Counting the levels of a sum of two powers

In the continuum in three dimensions, H = −∇² + V(r) (ħ = 1, mass ½), with V(r) = √r − 1/r. For E = 4, 3.5 and 3, limit the number N(ℓ) of levels below E with angular momentum ℓ, and the total Σ(2ℓ + 1)N(ℓ).

Limits and their constants are rounded outwards to the digits shown (lower ones down, upper ones up), before being turned into whole counts. The tables' limits and the percentages come from the printed numbers.

In t = ln r, N(ℓ) counts the levels of −d²/dt² − q below −λ², where λ = ℓ + ½ and q = r²(E − V). At E = 4, q = r + 4r² − r^(5/2), which peaks at r ≈ 10 and vanishes at 16.5. As q ≤ 94.25 ≤ 10.5², only ℓ ≤ 9 can count (Hardy). Each nodal interval needs its own share of ∫q₊^p dt, where q₊ = max(q, 0) (Bargmann for p = 1, otherwise Glaser–Martin–Grosse–Thirring):
∫q₊ dt ≈ 118.65, times 1/2, gives N ≤ 59.33/λ
∫q₊² dt ≈ 7516.5, times 3/16, gives N ≤ 1410/λ³
∫q₊⁴ dt ≈ 4.6076×10⁷, times 945/8192, gives N ≤ 5316000/λ⁷
∫√q₊ dt ≈ 19.349, times 2/π, gives N ≤ 12.32, as V is monotonic (Calogero–Cohn)
Solvable wells in t, with y ∝ r^b, give both limits. Morse's c + A(2y − y²) has ⌈(√A − √(λ² − c))/|b| − ½⌉ levels. Pöschl and Teller's c + Ay/(1 + y)² has ⌈(√(A + b²/4) − 2√(λ² − c))/b − ½⌉ levels. A negative count means none. Interval arithmetic proves:
(a) Aimed at ℓ = 0, y = (r/10)^(3/2) allows q ≥ −1.2 + 79(2y − y²), so N ≥ ⌈5.425 − 2√(λ² + 1.2)/3⌉.
(b) Aimed at ℓ = 6, y = (r/9.5)⁴ allows q ≤ 29.28 + 300y/(1 + y)², so N ≤ ⌈3.859 − √(λ² − 29.28)/2⌉ for λ² > 29.28.
(c) Aimed at ℓ = 0, y = (r/10)^(5/4) allows q ≤ 0.01 + 96(2y − y²), so N ≤ ⌈7.339 − 4√(λ² − 0.01)/5⌉.
The table has the three integral limits that depend on λ, which are to be rounded down, and the lettered ones, which are to be rounded up. Then come the range that all the limits prove, Calogero and Cohn's included, and the true N from a validated node count.
ℓ | p=1 | p=2 | p=4 | (a) | (b) | (c) | proved | N
0 | 118.7 | 11300 | 681000000 | 4.62 | none | 6.95 | 5–7 | 6
1 | 39.6 | 418 | 312000 | 4.18 | none | 6.15 | 5–7 | 5
2 | 23.8 | 90.3 | 8710 | 3.60 | none | 5.35 | 4–6 | 5
3 | 16.96 | 32.9 | 827 | 2.98 | none | 4.55 | 3–5 | 4
4 | 13.2 | 15.5 | 143 | 2.33 | none | 3.74 | 3–4 | 3
5 | 10.8 | 8.48 | 34.92 | 1.68 | 3.37 | 2.94 | 2–3 | 3
6 | 9.13 | 5.14 | 10.9 | 1.03 | 2.06 | 2.14 | 2–3 | 2
7 | 7.92 | 3.35 | 3.99 | 0.37 | 1.27 | 1.34 | 1–2 | 1
8 | 6.98 | 2.30 | 1.66 | −0.29 | 0.59 | 0.54 | 0–1 | 1
9 | 6.25 | 1.65 | 0.77 | −0.96 | −0.04 | −0.26 | 0 | 0
The total, 192, is bracketed by 5 + 15 + 20 + 21 + 27 + 22 + 26 + 15 = 151 and 7 + 21 + 30 + 35 + 36 + 33 + 39 + 30 + 17 = 248. For ℓ ≤ 9, Bargmann alone allows 1127, and all the integrals 515. Numerically, as λ rises from ½, N drops at λ ≈ 0.90, 2.53, 4.16, 5.77, 7.36 and 8.93. These have Σλ ≈ 29.65 and Σλ³ ≈ 1392, which are 50% and 99% of their Lieb–Thirring limits, 59.33 and 1410.

At E = 3.5, q = r + 3.5r² − r^(5/2), which peaks at r ≈ 8.1 and vanishes at 12.8. As q ≤ 51.01 ≤ 7.5², only ℓ ≤ 6 can count. The integrals are about 65.051, 2222.6, 3985700 and 14.544, so N ≤ 32.53/λ, 416.8/λ³, 459800/λ⁷ and 9.26.
(a) Aimed at ℓ = 0, y = (r/8.1)^(3/2) allows q ≥ −1.9 + 52(2y − y²), so N ≥ ⌈4.307 − 2√(λ² + 1.9)/3⌉.
(b) Aimed at ℓ = 0, y = (r/8.1)^(5/4) allows q ≤ 0.01 + 51(2y − y²), so N ≤ ⌈5.214 − 4√(λ² − 0.01)/5⌉.
ℓ | p=1 | p=2 | p=4 | (a) | (b) | proved | N
0 | 65.1 | 3340 | 58900000 | 3.32 | 4.83 | 4–5 | 4
1 | 21.7 | 124 | 27000 | 2.94 | 4.02 | 3–5 | 4
2 | 13.1 | 26.7 | 754 | 2.40 | 3.22 | 3–4 | 3
3 | 9.30 | 9.73 | 71.5 | 1.79 | 2.42 | 2–3 | 2
4 | 7.23 | 4.58 | 12.4 | 1.16 | 1.62 | 2 | 2
5 | 5.92 | 2.51 | 3.03 | 0.52 | 0.82 | 1 | 1
6 | 5.01 | 1.52 | 0.94 | −0.13 | 0.02 | 0 | 0
The total, 74, is bracketed by 4 + 9 + 15 + 14 + 18 + 11 = 71 and 5 + 15 + 20 + 21 + 18 + 11 = 90.

At E = 3, q = r + 3r² − r^(5/2), which peaks at r ≈ 6.1 and vanishes at 9.63. As q ≤ 25.83 ≤ 5.5², only ℓ ≤ 4 can count. The integrals are about 33.622, 578.82, 265660 and 10.671, so N ≤ 16.82/λ, 108.6/λ³, 30650/λ⁷ and 6.80.
(a) Aimed at ℓ = 3, y = (r/6.1)^(3/2) allows q ≥ −1.24 + 27(2y − y²), so N ≥ ⌈2.964 − 2√(λ² + 1.24)/3⌉.
(b) Aimed at ℓ = 0, y = (r/5.8)^(3/2) allows q ≥ −0.05 + 22(2y − y²), so N ≥ ⌈2.626 − 2√(λ² + 0.05)/3⌉.
(c) Aimed at ℓ = 0, y = (r/6.1)^(5/4) allows q ≤ 0.01 + 26(2y − y²), so N ≤ ⌈3.580 − 4√(λ² − 0.01)/5⌉.
ℓ | p=1 | p=2 | p=4 | (a) | (b) | (c) | proved | N
0 | 33.7 | 869 | 3930000 | 2.15 | 2.26 | 3.19 | 3–4 | 3
1 | 11.3 | 32.2 | 1800 | 1.71 | 1.61 | 2.39 | 2–3 | 2
2 | 6.73 | 6.96 | 50.3 | 1.13 | 0.95 | 1.59 | 2 | 2
3 | 4.81 | 2.54 | 4.77 | 0.51 | 0.28 | 0.79 | 1 | 1
4 | 3.74 | 1.20 | 0.83 | −0.13 | −0.38 | −0.01 | 0 | 0
The total, 26, is bracketed by 3 + 6 + 10 + 7 = 26 and 4 + 9 + 10 + 7 = 30.